A sum of squares for the ionic Hubbard model on a star with four arms

The operator cᵢσ removes an electron of spin σ, with nᵢσ = c†ᵢσcᵢσ and nᵢ = nᵢ↑ + nᵢ↓. Summing over both spins, over all sites and over the bonds 1–2, 1–3, 1–4, 1–5, H = −Σ t(c†ᵢσcⱼσ + h.c.) + Σ U nᵢ↑nᵢ↓ + Σ ε nᵢ. There are N particles. Enclose the lowest eigenvalue E₀ for
  t = 2; U = 2; ε = 1 on site 1 and 0 elsewhere; N = 6

The aim is to write the energy as a constant plus squares A†A, whose means cannot be negative. H is unchanged by complex conjugation, ↑ ↔ ↓ and the site permutations (2 3 4 5) and (2 3). Average the ground state over the group that these generate, and write ≃ between operators that then have equal means. Then H ≃ 2n₁↑ − 32c†₁↑c₂↑ + 2n₁↑n₁↓ + 8n₂↑n₂↓. Take
  A₁ = 7c₁↑ − 4c₂↑ − 4c₃↑ − 4c₄↑ − 4c₅↑ + n₁↓c₁↑ − n₂↓c₂↑
    A₁†A₁ = 49n₁↑ + 16n₂↑ + 16n₃↑ + 16n₄↑ + 16n₅↑ + 15n₁↑n₁↓ + 9n₂↑n₂↓ − (28c†₁↑c₂↑ + 28c†₁↑c₃↑ + 28c†₁↑c₄↑ + 28c†₁↑c₅↑ − 16c†₂↑c₃↑ − 16c†₂↑c₄↑ − 16c†₂↑c₅↑ − 16c†₃↑c₄↑ − 16c†₃↑c₅↑ − 16c†₄↑c₅↑ + 4n₁↓c†₁↑c₂↑ + 4n₁↓c†₁↑c₃↑ + 4n₁↓c†₁↑c₄↑ + 4n₁↓c†₁↑c₅↑ + 7n₂↓c†₁↑c₂↑ − 4n₂↓c†₂↑c₃↑ − 4n₂↓c†₂↑c₄↑ − 4n₂↓c†₂↑c₅↑ + n₁↓n₂↓c†₁↑c₂↑ + h.c.) ≃ 49n₁↑ + 64n₂↑ − 224c†₁↑c₂↑ + 192c†₂↑c₃↑ + 15n₁↑n₁↓ + 9n₂↑n₂↓ − 32n₁↑c†₁↓c₂↓ − 14n₂↑c†₁↓c₂↓ + 24n₂↑c†₂↓c₃↓ − 2n₁↑n₂↑c†₁↓c₂↓
  A₂ = 8c†₁↑ + 4c†₂↑ + 4c†₃↑ + 4c†₄↑ + 4c†₅↑ − n₁↓c†₁↑ + n₂↓c†₂↑
    A₂†A₂ = 128 − 64n₁↑ − 15n₁↓ − 16n₂↑ + 9n₂↓ − 16n₃↑ − 16n₄↑ − 16n₅↑ + 15n₁↑n₁↓ − 9n₂↑n₂↓ − (32c†₁↑c₂↑ + 32c†₁↑c₃↑ + 32c†₁↑c₄↑ + 32c†₁↑c₅↑ + 16c†₂↑c₃↑ + 16c†₂↑c₄↑ + 16c†₂↑c₅↑ + 16c†₃↑c₄↑ + 16c†₃↑c₅↑ + 16c†₄↑c₅↑ − 4n₁↓c†₁↑c₂↑ − 4n₁↓c†₁↑c₃↑ − 4n₁↓c†₁↑c₄↑ − 4n₁↓c†₁↑c₅↑ + 8n₂↓c†₁↑c₂↑ + 4n₂↓c†₂↑c₃↑ + 4n₂↓c†₂↑c₄↑ + 4n₂↓c†₂↑c₅↑ − n₁↓n₂↓c†₁↑c₂↑ + h.c.) ≃ 128 − 79n₁↑ − 55n₂↑ − 256c†₁↑c₂↑ − 192c†₂↑c₃↑ + 15n₁↑n₁↓ − 9n₂↑n₂↓ + 32n₁↑c†₁↓c₂↓ − 16n₂↑c†₁↓c₂↓ − 24n₂↑c†₂↓c₃↓ + 2n₁↑n₂↑c†₁↓c₂↓
  A₃ = c†₁↓c†₄↑ − 8c†₄↑c†₄↓ (a Q condition, as squares of pairs c†c† are called)
    A₃†A₃ = 65 − n₁↓ − 65n₄↑ − 64n₄↓ + n₁↓n₄↑ + 64n₄↑n₄↓ − (8c†₁↓c₄↓ − 8n₄↑c†₁↓c₄↓ + h.c.) ≃ 65 − n₁↑ − 129n₂↑ − 16c†₁↑c₂↑ + n₁↑n₂↓ + 64n₂↑n₂↓ + 16n₂↑c†₁↓c₂↓
  (Σn − 6) ≃ −6 + 2n₁↑ + 8n₂↑, whose mean is 0
Let W = A₁†A₁ + A₂†A₂ + 2A₃†A₃ + 31(Σn − 6), and compare it with the energy term by term:
operator | coefficient in W | in 16H
c†₁↑c₂↑ | −224 − 256 + 2·(−16) = −512 | −512
n₁↑n₁↓ | 15 + 15 = 30 | 32
n₂↑n₂↓ | 9 − 9 + 2·64 = 128 | 128
n₁↑ | 49 − 79 + 2·(−1) + 31·2 = 30 | 32
n₂↑c†₁↓c₂↓ | −14 − 16 + 2·16 = 2 | 0
n₂↑ | 64 − 55 + 2·(−129) + 31·8 = −1 | 0
c†₂↑c₃↑ | 192 − 192 = 0 | 0
n₁↑c†₁↓c₂↓ | −32 + 32 = 0 | 0
n₂↑c†₂↓c₃↓ | 24 − 24 = 0 | 0
n₁↑n₂↑c†₁↓c₂↓ | −2 + 2 = 0 | 0
n₁↑n₂↓ | 2 | 0
1 | 128 + 2·65 + 31·(−6) = 72 | 0
So 16H ≃ W − 72 + 2n₁↑ + n₂↑ + 2n₁↑n₁↓ − 2n₁↑n₂↓ − 2n₂↑c†₁↓c₂↓. As ⟨W⟩ ≥ 0 and products of n's have means in [0, 1] and the other terms in [−½, ½], E₀ ≥ (−72 − 2 − 1)/16 = −75/16 = −4.6875.

For an upper bound, fill the orthogonal orbitals (0, 0, 1, −1, 0), (0, −1, 0, 0, 1) and (2, 1, 1, 1, 1) with both spins. Then γᵢⱼ = ⟨c†ᵢcⱼ⟩ for one spin is the sum of vᵢvⱼ/|v|² over the orbitals v, so γ₁₁ = 1/2, γ₂₂ = γ₃₃ = γ₄₄ = γ₅₅ = 5/8, γ₁₂ = γ₁₃ = γ₁₄ = γ₁₅ = 1/4. By Wick's theorem, ⟨nᵢnⱼ⟩ = γᵢᵢγⱼⱼ − γᵢⱼ², without the last term for opposite spins, so ⟨n₁↑n₁↓⟩ = 1/4, ⟨n₂↑n₂↓⟩ = ⟨n₃↑n₃↓⟩ = ⟨n₄↑n₄↓⟩ = ⟨n₅↑n₅↓⟩ = 25/64. This gives −32·(1/4) = −8 from the hopping, 2·(1/4) + 8·(25/64) = 29/8 from the interaction and 2·(1/2) = 1 from the site terms. So ⟨H⟩ = −27/8 = −3.375.

Hence −4.6875 ≤ E₀ ≤ −3.375, a gap of 16% of the energy that the trial state gains by hopping (8). Numerically (uncertified) E₀ ≈ −4.0645, so the upper bound has 53% of the slack. Of the unrounded lower bound's slack in the ground state, in shares rounded to add up, the squares in turn hold 22%, 3%, 34%, and the leftover terms 41%.